Weighted Anderson clusters for a spin-½ Heisenberg strip with three sites, one triangle and one square per cell

Each cell n ∈ ℤ has spins aₙ, bₙ and cₙ of length ½ (ħ = 1), and

H = Σₙ [aₙ·bₙ + aₙ·cₙ + cₙ·aₙ₊₁ + aₙ·aₙ₊₁ + bₙ·bₙ₊₁].

Bound the ground-state energy per cell, e, by sharing each coupling among its copies in a finite cluster, equally and then optimally.

Gaps come from the printed, rounded bounds.

If the translates of K add up to H, then e is at least K's lowest level. All bounds are verified and rounded outwards. On the consecutive sites a₁, b₁, c₁, a₂, b₂ (written a₁…b₂), equal shares give

K = (1/2) (a₁·b₁ + a₂·b₂) + a₁·c₁ + c₁·a₂ + a₁·a₂ + b₁·b₂.

The sectors of K begin at −(2 + √21)/4 ≈ −1.646 for total spin ½ (5 multiplets), −0.604 for 3/2 (4) and 1.25 for 5/2 (1). So e ≥ −1.646.

On b₁…b₃, equal shares give

K = (1/2) (a₂·b₂ + a₃·b₃ + c₁·a₂ + c₂·a₃ + b₁·b₂ + b₂·b₃) + a₂·c₂ + a₂·a₃.

The sectors of K begin at −1.757 for total spin ½ (14 multiplets), −1.513 for 3/2 (14), −0.731 for 5/2 (6) and 1.25 for 7/2 (1). So e ≥ −1.757.

The lowest multiplet has ⟨a₂·b₂⟩ = −0.20 and ⟨a₃·b₃⟩ = −0.59; ⟨c₁·a₂⟩ = −0.27 and ⟨c₂·a₃⟩ = 0.18; ⟨b₁·b₂⟩ = −0.60 and ⟨b₂·b₃⟩ = −0.32. To first order, moving part of a positive coupling to a copy with a higher mean raises the level. Optimizing and rounding gives

K = 0.75 a₂·b₂ + 0.25 a₃·b₃ + a₂·c₂ + c₂·a₃ + a₂·a₃ + 0.5 b₁·b₂ + 0.5 b₂·b₃.

The sectors of K begin at −1.5155 for total spin ½, −1.5155 for 3/2, −0.657 for 5/2 and 1.25 for 7/2. So e ≥ −1.516. These shares leave c₁ out altogether. This cluster's −1.510 in the table below uses the shares before rounding.

Matrix-product states of bond dimension χ give e ≤ −1.162 (χ = 2), −1.301 (χ = 4), −1.318 (χ = 8), −1.326 (χ = 16), −1.329 (χ = 32) and −1.331 (χ = 48). For 12 of the 26 clusters tried, picked by their results, the table has the lower bound with equal shares, that level's total spin, and the bound with optimized shares. A gap is the distance to −1.331 as a fraction of |e| ≈ 1.331.

cluster | spins | states | equal shares | total spin | gap | optimized | gap | time
a₁…b₂ | 5 | 32 | −1.646 | ½ | 24% | −1.646 | 24% | 0.01 s
a₁…c₂ | 6 | 64 | −1.822 | 1 | 37% | −1.646 | 24% | 0.03 s
b₁…b₃ | 7 | 128 | −1.757 | ½ | 32% | −1.510 | 13% | 0.05 s
a₁…b₃ | 8 | 256 | −1.507 | 0 | 13% | −1.468 | 10% | 0.05 s
b₁…a₄ | 9 | 512 | −1.584 | ½ | 19% | −1.445 | 8.6% | 0.2 s
b₁…b₄ | 10 | 1024 | −1.600 | 0 | 20% | −1.425 | 7.1% | 0.2 s
a₁…b₄ | 11 | 2048 | −1.453 | ½ | 9.2% | −1.400 | 5.2% | 0.2 s
b₁…c₄ | 11 | 2048 | −1.596 | ½ | 20% | −1.422 | 6.8% | 0.4 s
c₁…a₅ | 11 | 2048 | −1.542 | ½ | 16% | −1.424 | 7.0% | 0.4 s
a₁…c₄ | 12 | 4096 | −1.535 | 1 | 15% | −1.398 | 5.0% | 0.6 s
b₁…b₅ | 13 | 8192 | −1.541 | ½ | 16% | −1.387 | 4.2% | 1 s
a₁…b₅ | 14 | 16384 | −1.428 | 0 | 7.3% | −1.378 | 3.5% | 4 s

So −1.378 ≤ e ≤ −1.331. The lower bound comes from the row a₁…b₅, whose shares are listed below. Optimized, b₁…b₄ already beats the −1.428 of 14 spins with equal shares. The cluster c₁…a₅, which cuts a₁·c₁, a₁·a₂, b₁·b₂ on the left and a₅·b₅, a₅·c₅, a₅·a₆, b₄·b₅ on the right, leaves an optimized gap of 0.093, which is 1.3 times the 0.069 of a₁…b₄, which cuts c₀·a₁, a₀·a₁, b₀·b₁ on the left and a₄·c₄, a₄·a₅, b₄·b₅ on the right.

On a₁…b₅, the rounded shares below, listed from left to right, prove e ≥ −1.378. At the optimum, some state of the lowest level gives all copies of a term one mean. The means are uncertified.

term | copies' means at equal shares | new shares | common mean at the optimum | trial state
aₙ·bₙ | −0.44, −0.24, −0.16, −0.24, −0.44 | 0.03, 0.26, 0.42, 0.26, 0.03 | −0.312 | −0.343
aₙ·cₙ | −0.27, −0.30, −0.38, −0.24 | 0.1, 0.34, 0.38, 0.18 | −0.268 | −0.244
cₙ·aₙ₊₁ | −0.24, −0.38, −0.30, −0.27 | 0.18, 0.38, 0.34, 0.1 | −0.268 | −0.244
aₙ·aₙ₊₁ | −0.18, −0.04, −0.04, −0.18 | 0.15, 0.35, 0.35, 0.15 | −0.133 | −0.149
bₙ·bₙ₊₁ | −0.43, −0.40, −0.40, −0.43 | 0.14, 0.36, 0.36, 0.14 | −0.395 | −0.352

Periodic rings have the uncertified energies per cell −1.2753 for 3 cells (above [−1.378, −1.331]), −1.3587 for 4 (inside) and −1.3324 for 5 (inside).

With coupling J on bₙ·bₙ₊₁, the cluster b₁…b₃ has these rounded best shares. The upper bounds use χ ≤ 16.

J | equal-share bound | shares of aₙ·bₙ | cₙ·aₙ₊₁ | bₙ·bₙ₊₁ | e ≥ | e ≤
0.25 | −1.429 | 0.75, 0.25 | 0.25, 0.75 | 0, 0.25 | −1.269 | −1.136
0.5 | −1.533 | 0.8, 0.2 | 0.2, 0.8 | 0.2, 0.3 | −1.335 | −1.180
1.5 | −1.992 | 0.75, 0.25 | 0, 1 | 0.75, 0.75 | −1.735 | −1.519
2 | −2.231 | 0.75, 0.25 | 0, 1 | 1, 1 | −1.972 | −1.724